Which solvable potential comes closest to the Cornell potential for strangeonium?

In the continuum in three dimensions, H = −2∇² + V(r), in GeV and GeV⁻¹, for two quarks of mass 0.5, with V(r) = −0.25/r + 0.2r. With n radial nodes, bound the levels (n = 0, ℓ = 0), (n = 1, ℓ = 0), (n = 0, ℓ = 2) and (n = 2, ℓ = 0) by pointwise comparison with solvable potentials. Errors, in brackets, are relative to the kinetic energy.

Bounds are rounded outwards (lower ones down, upper ones up). Errors and the gap come from the printed numbers.

Let U be V plus the centrifugal term. If U − W ≥ c everywhere, min–max puts each level above c plus W's level, and U − W ≤ c puts it below. Each c is proved in interval arithmetic, for rounded parameters. Only some of the forms tried are listed. On each side the last is the best, leaving aside any that barely improves on a simpler one. Errors are measured from the middle of the node count's interval.

For n = 0, ℓ = 0, U = −0.25/r + 0.2r, and a validated node count gives 0.9075 < E < 0.9076, with a kinetic energy near 0.371.
- The Coulomb form, W = 2[s(s − 1)/r² − b/r], has the level 2[−b²/(2n + 2s)²]. With s = 1 and b = 0.774: W = −1.548/r and U − W ≥ 1.019, tightest at r ≈ 2.5. Adding 2[−(0.774/2)²] ≈ −0.2995 gives E ≥ 0.719 (51%).
- The Pöschl–Teller form, W = 2[α²s(s − 1)/sinh²(αr) − α²b(b + 1) sech²(αr)], has the level 2[−α²(b − s − 2n)²] if b > s + 2n. With α = 0.21, s = 0.9 and b = 3.58: W = −0.007938/sinh²(0.21r) − 1.44616248 sech²(0.21r) and U − W ≥ 1.5103, tightest at r ≈ 1.1 and 4.4. Adding 2[−(0.21·2.68)²] ≈ −0.6335 gives E ≥ 0.876 (8.5%).
- From below, the search found no gain from moving s away from 1 in the Coulomb form.
- The oscillator form, W = 2[s(s − 1)/r² + b²r²], has the level 2[b(4n + 2s + 1)]. With s = 1 and b = 0.126: W = 0.031752r² and U − W ≤ 0.2397, tightest at r ≈ 3.5. Adding 2[0.126·3] ≈ 0.7560 gives E ≤ 0.996 (24%).
- The trigonometric Rosen–Morse form, W = 2[s(s − 1)α²/sin²(αr) − bα cot(αr)], has the level 2[−b²/(2n + 2s)² + α²(n + s)²] inside a wall at π/α. With α = 0.36, s = 1.28 and b = 0.781: W = 0.09289728/sin²(0.36r) − 0.56232 cot(0.36r) and U − W ≤ 0.7242, tightest at r ≈ 1.3 and 4.6. Adding 2[0.4608² − (0.781/2.56)²] ≈ 0.2385 gives E ≤ 0.963 (15%).
- From above, the search found no gain from moving s away from 1 in the oscillator form.
The gap is 23%. This is how far the two best curves lie from U:
r | 0.8 | 1.7 | 3 | 4.7 | 6.7
probability inside r | 2% | 15% | 49% | 85% | 98%
Pöschl–Teller, below | 0.022 | 0.019 | 0.020 | 0.002 | 0.103
trigonometric Rosen–Morse, above | 0.130 | 0.012 | 0.026 | 0.0002 | 0.259

For n = 1, ℓ = 0, U = −0.25/r + 0.2r, and a validated node count gives 1.6929 < E < 1.6930, with a kinetic energy near 0.611.
- Pöschl–Teller, with α = 0.13, s = 0.87 and b = 7.9: W = −0.00382278/sinh²(0.13r) − 2.376478 sech²(0.13r) and U − W ≥ 2.5061, tightest at r ≈ 1.1 and 7.4. Adding 2[−(0.13·5.03)²] ≈ −0.8552 gives E ≥ 1.650 (7.0%).
- Oscillator, with s = 1 and b = 0.0908: W = 0.01648928r² and U − W ≤ 0.5659, tightest at r ≈ 6.3. Adding 2[0.0908·7] ≈ 1.2712 gives E ≤ 1.838 (24%).
- Trigonometric Rosen–Morse, with α = 0.25, s = 1.51 and b = 1.36: W = 0.0962625/sin²(0.25r) − 0.68 cot(0.25r) and U − W ≤ 1.1475, tightest at r ≈ 1.4 and 7.5. Adding 2[0.6275² − (1.36/5.02)²] ≈ 0.6407 gives E ≤ 1.789 (16%).

For n = 0, ℓ = 2, U = −0.25/r + 0.2r + 12/r², and a validated node count gives 1.78520 < E < 1.78521, with a kinetic energy near 0.625.
- Coulomb, with s = 3 and b = 3.21: W = 12/r² − 6.42/r and U − W ≥ 2.2217, tightest at r ≈ 5.5. Adding 2[−(3.21/6)²] ≈ −0.5725 gives E ≥ 1.649 (22%).
- Pöschl–Teller, with α = 0.092, s = 2.81 and b = 12.3: W = 0.0860975008/sinh²(0.092r) − 2.76925152 sech²(0.092r) and U − W ≥ 3.30429, tightest at r ≈ 7.6. Adding 2[−(0.092·9.49)²] ≈ −1.52454 gives E ≥ 1.7797 (0.88%).
- Oscillator, with s = 3 and b = 0.0913: W = 12/r² + 0.01667138r² and U − W ≤ 0.5589, tightest at r ≈ 6.2. Adding 2[0.0913·7] ≈ 1.2782 gives E ≤ 1.838 (8.4%).
- Trigonometric Rosen–Morse, with α = 0.17, s = 3.82 and b = 3.43: W = 0.62264472/sin²(0.17r) − 1.1662 cot(0.17r) and U − W ≤ 1.3551, tightest at r ≈ 4.1 and 7.7. Adding 2[0.6494² − (3.43/7.64)²] ≈ 0.4403 gives E ≤ 1.796 (1.7%).

For n = 2, ℓ = 0, U = −0.25/r + 0.2r, and a validated node count gives 2.3234 < E < 2.3235, with a kinetic energy near 0.812.
- Pöschl–Teller, with α = 0.1, s = 0.85 and b = 12: W = −0.00255/sinh²(0.1r) − 3.12 sech²(0.1r) and U − W ≥ 3.2833, tightest at r ≈ 1.2 and 9.9. Adding 2[−(0.1·7.15)²] ≈ −1.0225 gives E ≥ 2.260 (7.8%).
- Oscillator, with s = 1 and b = 0.0784: W = 0.01229312r² and U − W ≤ 0.7831, tightest at r ≈ 8.3. Adding 2[0.0784·11] ≈ 1.7248 gives E ≤ 2.508 (23%).
- Trigonometric Rosen–Morse, with α = 0.19, s = 1.82 and b = 2.16: W = 0.10775128/sin²(0.19r) − 0.8208 cot(0.19r) and U − W ≤ 1.5777, tightest at r ≈ 1.6 and 10. Adding 2[0.7258² − (2.16/7.64)²] ≈ 0.8937 gives E ≤ 2.472 (18%).

By these comparisons, the step from (n = 1, ℓ = 0) up to (n = 0, ℓ = 2) is between −0.01 and 0.15, which leaves their order open.